Certified bond orders and charges of a 10-site piece of the triangular lattice in the attractive Hubbard model

The sites, with one orbital each, lie on a triangular grid:

 1   2   3   4
   5       6
 7   8   9
      10

The 14 nearest-neighbour bonds are 1–2–3–4, 7–8–9–10, 1–5, 2–5, 3–6, 4–6, 5–7, 5–8, 6–9 and 8–10. The Hamiltonian is H = −t Σ hᵢⱼ + U Σ nᵢ↑nᵢ↓, where hᵢⱼ = Σσ (c†ᵢσ cⱼσ + h.c.) hops along a bond. Here t = 1 and U = −4, so energies are in units of t.

Consider the lowest state of this finite lattice model with 10 electrons and total spin S = Sᶻ = 0, or the equal mixture if there are several. We bound its expectation values of 12 local operators X, such as h₅₇, n₇, n₅↑n₅↓ and S₅·S₇. A bond's order is ⟨hᵢⱼ⟩/2.

Bounds are rounded outwards (lower ones down, upper ones up, after a tiny safety margin that can shift even round values). Ratios and percentages come from the printed numbers.

The one-electron levels are −2.970, −2.086, −1.879, −0.477, 0.347, 0.666, 1.283, 1.532, 1.584 and 2, so 10 free electrons close a shell below a gap of 0.319. Site by site, the frontier orbitals are (0.41, −0.30, −0.46, 0, 0.16, 0.46, 0, −0.16, 0.30, −0.41) at 0.347 and (0.36, −0.29, −0.22, 0.66, 0.05, −0.22, −0.16, 0.05, −0.29, 0.36) at 0.666. A Lanczos vector of spin 0 over 63,504 determinants shows that the lowest singlet has ⟨H⟩ ≤ −27.1347, against −25.5363 for the best determinant found, a correlation energy of 1.5984. So that singlet's ⟨X⟩ lies between the least and greatest values over all moments that obey its ceiling on ⟨H⟩, make ⟨A†B⟩ a positive semidefinite matrix, and have ⟨A†Z⟩ = 0 for Z = Σnᵢ − 10 and the total Sᶻ and S⁺. They are also invariant under spin rotations and the symmetry (1↔10, 2↔9, 3↔6, 5↔8). A and B run over 1, cᵢσ, nᵢ, nᵢ↑nᵢ↓, cᵢ↑cᵢ↓ and the spins Sᵢ and the families below, together with adjoints, spin-rotated images and i ↔ j.

level | added | moments | ⟨H⟩ ≥ | room under the ceiling | room/correlation energy | seconds for all X
1 | nᵢ↓cᵢ↑ on the 10 sites | 254 | −28.3438 | 1.2091 | 76% | 1.4
2 | c†ⱼ↓cᵢ↑cᵢ↓ on the 14 bonds | 640 | −28.0341 | 0.8994 | 56% | 6.6
3 | nᵢcⱼ↑ on the 14 bonds; c†ᵢσ cⱼσ′ and cᵢσ cⱼσ′ on the 14 bonds | 1668 | −27.4416 | 0.3069 | 19% | 62
4 | stationarity conditions, ⟨[H, A†B]⟩ = 0, true of any eigenstate, for A and B of the form cᵢ↑ or nᵢ↓cᵢ↑ | 1721 | −27.4381 | 0.3034 | 19% | 83

Each end of each interval on ⟨X⟩ has its own verified certificate.

X | free electrons | level 1 | level 2 | level 3 | level 4 | symmetry-averaged trial state
h₁₂ | 1.055 | [−0.12, 1.74] | [0.01, 1.65] | [0.353, 1.402] | [0.455, 1.272] | 0.909
h₁₅ | 1.121 | [−0.18, 1.66] | [−0.04, 1.58] | [0.306, 1.348] | [0.434, 1.209] | 0.850
h₂₃ | 1.229 | [−0.13, 1.66] | [0.09, 1.60] | [0.459, 1.382] | [0.546, 1.265] | 0.889
h₃₆ | 0.336 | [−0.70, 1.83] | [−0.58, 1.72] | [−0.190, 1.372] | [−0.033, 1.253] | 0.580
h₅₇ | 1.198 | [−0.12, 1.42] | [−0.03, 1.39] | [0.380, 1.302] | [0.444, 1.199] | 0.975
h₅₇ − h₃₆ | 0.862 | [−1.45, 1.80] | [−1.26, 1.68] | [−0.629, 1.259] | [−0.493, 1.063] | 0.395
n₅ | 0.836 | [0.16, 1.65] | [0.21, 1.57] | [0.376, 1.230] | [0.484, 1.131] | 0.707
n₇ | 1.083 | [0.01, 2.01] | [0.05, 2.01] | [0.363, 1.888] | [0.520, 1.833] | 1.247
n₅↑n₅↓ | 0.175 | [0.00, 0.77] | [0.01, 0.72] | [0.070, 0.504] | [0.103, 0.452] | 0.215
n₇↑n₇↓ | 0.293 | [−0.01, 1.01] | [−0.01, 1.01] | [0.088, 0.907] | [0.150, 0.861] | 0.515
S₃·S₆ | −0.011 | [−0.44, 0.44] | [−0.39, 0.39] | [−0.166, 0.078] | [−0.142, 0.064] | −0.034
S₅·S₇ | −0.135 | [−0.40, 0.40] | [−0.37, 0.37] | [−0.155, 0.015] | [−0.132, 0.001] | −0.065

Level 4 proves that the interaction raises ⟨S₅·S₇⟩. No level proves that ⟨h₅₇⟩ > ⟨h₃₆⟩ or that the interaction raises ⟨n₅↑n₅↓⟩, as in the trial state. Subtracting level 4's intervals of h₅₇ and h₃₆ would give [−0.809, 1.232], 1.31 times as wide as bounding the difference itself. Stationarity narrows the intervals by 13% for n₇↑n₇↓ up to 26% for h₁₅.

A worse trial state raises the ceiling. At level 3 the interval for h₃₆ then grows like this:

ceiling raised by | room | interval | width/√room
0 | 0.3069 | [−0.190, 1.372] | 2.8
0.3 | 0.6069 | [−0.473, 1.623] | 2.7
0.9 | 1.2069 | [−0.857, 1.883] | 2.5
5 | 5.3069 | [−1.970, 2.001] | 1.7

From the first row to the third, the width goes as the room to the power 0.41.